A donor in an oblate valley and a magnetic field

The masses along x, y and z are 1, 1 and 0.5. In effective atomic units H = ½(p_x + A_x)² + ½(p_y + A_y)² + p_z² − 1/r, with A = 0.25(−y, x, 0) for a field B = 0.5. Enclose E, the lowest level with L_z = m = 0 and even parity under z → −z, in the 3D continuum.

Bounds are rounded outwards (lower ones down, upper ones up). Gaps and percentages come from the printed numbers.

Without the attraction the spectrum starts at E₀ = 0.25, the lowest Landau level.

Lowering every inverse mass to 1 and dropping the harmonic term leaves a Coulomb level with n = 1, so E ≥ −1/(2·1·1²) ≥ −0.5000. From above, the trial function e^(−λr) with nℓ = 1s has ⟨H⟩ = (2/3)λ² − λ + 0.0625/λ², and λ = 0.89 gives E ≤ −0.2830.

To prove E ≥ ε, show that H − ε has no negative eigenvalue. For a share t of the kinetic energy, write H − ε = [t(p² + λ²)/2 − 1/r] + W. The bracket is diagonal in the Sturmians, which are Coulomb functions with the common exponent λ and ⟨1/r⟩ = 1. Its entries are tλn − 1, with n = radial nodes + ℓ + 1, so only the first few are negative. W is a sum of squares ‖Xψ‖². Projecting each Xψ on a few Sturmians can only lower it, and leaves a finite matrix (Bazley–Fox).

Take t = 1, λ = 0.84 and ε = −0.3529, so that W = 0.03125(x² + y²) + 0.5p_z² + 0.0001. Drop the last term, which is positive. Let c₁ to c₈ be ψ's coefficients on (nℓ) = 1s, 2s, 3s, 3d, 4s, 4d, 5s, 5d. The bracket is nonnegative on all others, and on these it gives
  −0.16c₁² + 0.68c₂² + 1.52c₃² + 1.52c₄² + 2.36c₅² + 2.36c₆² + 3.2c₇² + 3.2c₈².
Projected on n ≤ 3, the term in x² + y² adds
  0.1054(c₁ − (3√2/2)c₂ + √3 c₃ − (√6/2)c₄ − (1/2)c₅ + (1/2)c₆)²
  + 0.2636(c₂ − √6 c₃ + (2√3/5)c₄ + (3√2/2)c₅ − (9√2/10)c₆ − (√10/5)c₇ + (√7/5)c₈)².
The term in p_z² adds
  0.1260(c₁ + (√2/3)c₂ − (√3/3)c₃ − (2√6/3)c₄ − (1/3)c₅ − (2/3)c₆)²
  + 0.1400(c₂ − (√2/2)c₅ − √2 c₆)².
The sum has the diagonal 0.0714, 1.59, 3.46, 2.14, 3.66, 3.15, 3.31, 3.27. Eliminating c₈ down to c₁ gives the pivots 3.27, 3.30, 3.13, 3.50, 2.06, 2.64, 1.19, 0.0072. With no negative pivots, E ≥ −0.3529.

Now every square is projected on n ≤ N + 1 and ℓ ≤ max ℓ + 1. The upper bound is Rayleigh–Ritz's on n ≤ N, with its own λ, and both are checked in interval arithmetic.
N | max ℓ | functions | λ | t | lower | upper | gap/binding | seconds, given λ
1 | 0 | 1 | 0.9 | 0.95 | −0.374 | −0.282 | 0.16 | 0.07
2 | 1 | 2 | 0.85 | 0.97 | −0.348 | −0.288 | 0.10 | 0.07
3 | 2 | 4 | 0.85 | 0.95 | −0.336 | −0.3223 | 0.024 | 0.07
5 | 4 | 9 | 2 | 0.25 | −0.3283 | −0.32432 | 0.0069 | 0.05
7 | 6 | 16 | 2 | 0.25 | −0.3262 | −0.32465 | 0.0027 | 0.08
10 | 9 | 30 | 2.5 | 0.17 | −0.32522 | −0.324715 | 8.8e-4 | 0.07
14 | 13 | 56 | 3 | 0.12 | −0.32490 | −0.324728 | 3.0e-4 | 0.08
20 | 17 | 108 | 4 | 0.069 | −0.324781 | −0.3247303 | 8.8e-5 | 0.09
28 | 21 | 198 | 5 | 0.045 | −0.324746 | −0.3247306 | 2.7e-5 | 0.1
40 | 27 | 378 | 6 | 0.031 | −0.3247351 | −0.3247306 | 7.8e-6 | 0.5
55 | 35 | 684 | 8 | 0.017 | −0.3247321 | −0.3247307 | 2.4e-6 | 2
The binding energy obeys 0.5747307 ≤ E₀ − E ≤ 0.5747321, and relative gaps use its lower end. The earlier lower bounds fall short of the best upper one by 30% (heaviest mass) and 4.9% (the worked projection).

At N = 28 and ε = −0.324746, W = 0.4775|p_x − ip_y − 0.25i(x − iy)|² + 0.00140625(x² + y²) + 0.9775p_z² + 0.000996. Without the term in |p_x − ip_y − 0.25i(x − iy)|², the bound is −1.8; without x² + y², the bound is −0.3273; without p_z², the bound is −1.05.

Keeping only the lowest angular momenta, at N = 28 and the same λ, with t searched afresh:
max ℓ | its weight in ψ at N = 55 (uncertified) | lower | upper
0 | 0.9647 | −0.344 | −0.289
2 | 0.0339 | −0.32535 | −0.3229
4 | 0.0013 | −0.324773 | −0.32461
6 | 6.7e-5 | −0.324748 | −0.3247222
8 | 4.4e-6 | −0.324746 | −0.3247298

The best Ritz function's moments (uncertified), with the first trial's in brackets, are ⟨1/r⟩ ≈ 0.873 (0.890), ⟨x² + y²⟩ ≈ 1.79 (2.52), ⟨z²⟩ ≈ 1.92 (1.26), ⟨p_x² + p_y²⟩ ≈ 0.647 (0.528) and ⟨p_z²⟩ ≈ 0.169 (0.264).

Other levels, bounded the same way:
sector | level | lower | upper | level − E ≥ | ≤
m = 0, odd in z | 1 | 0.09965 | 0.09966 | 0.42438 | 0.42440
m = −1, even in z | 1 | −0.06126 | −0.06125 | 0.26347 | 0.26349
m = −1, odd in z | 1 | 0.12663 | 0.12664 | 0.45136 | 0.45138

The sector's lowest level of H + gp_z² is concave in g, and its slope is the mean ⟨p_z²⟩. So the chords between lower bounds at ±g and E ≤ −0.3247307 enclose that mean.
g | lower at g | lower at −g | mean ≥ | ≤
0.3 | −0.2811864 | −0.3865043 | 0.145 | 0.206
0.03 | −0.3197429 | −0.3298949 | 0.1662 | 0.1722
0.003 | −0.3242256 | −0.3252404 | 0.1683 | 0.1699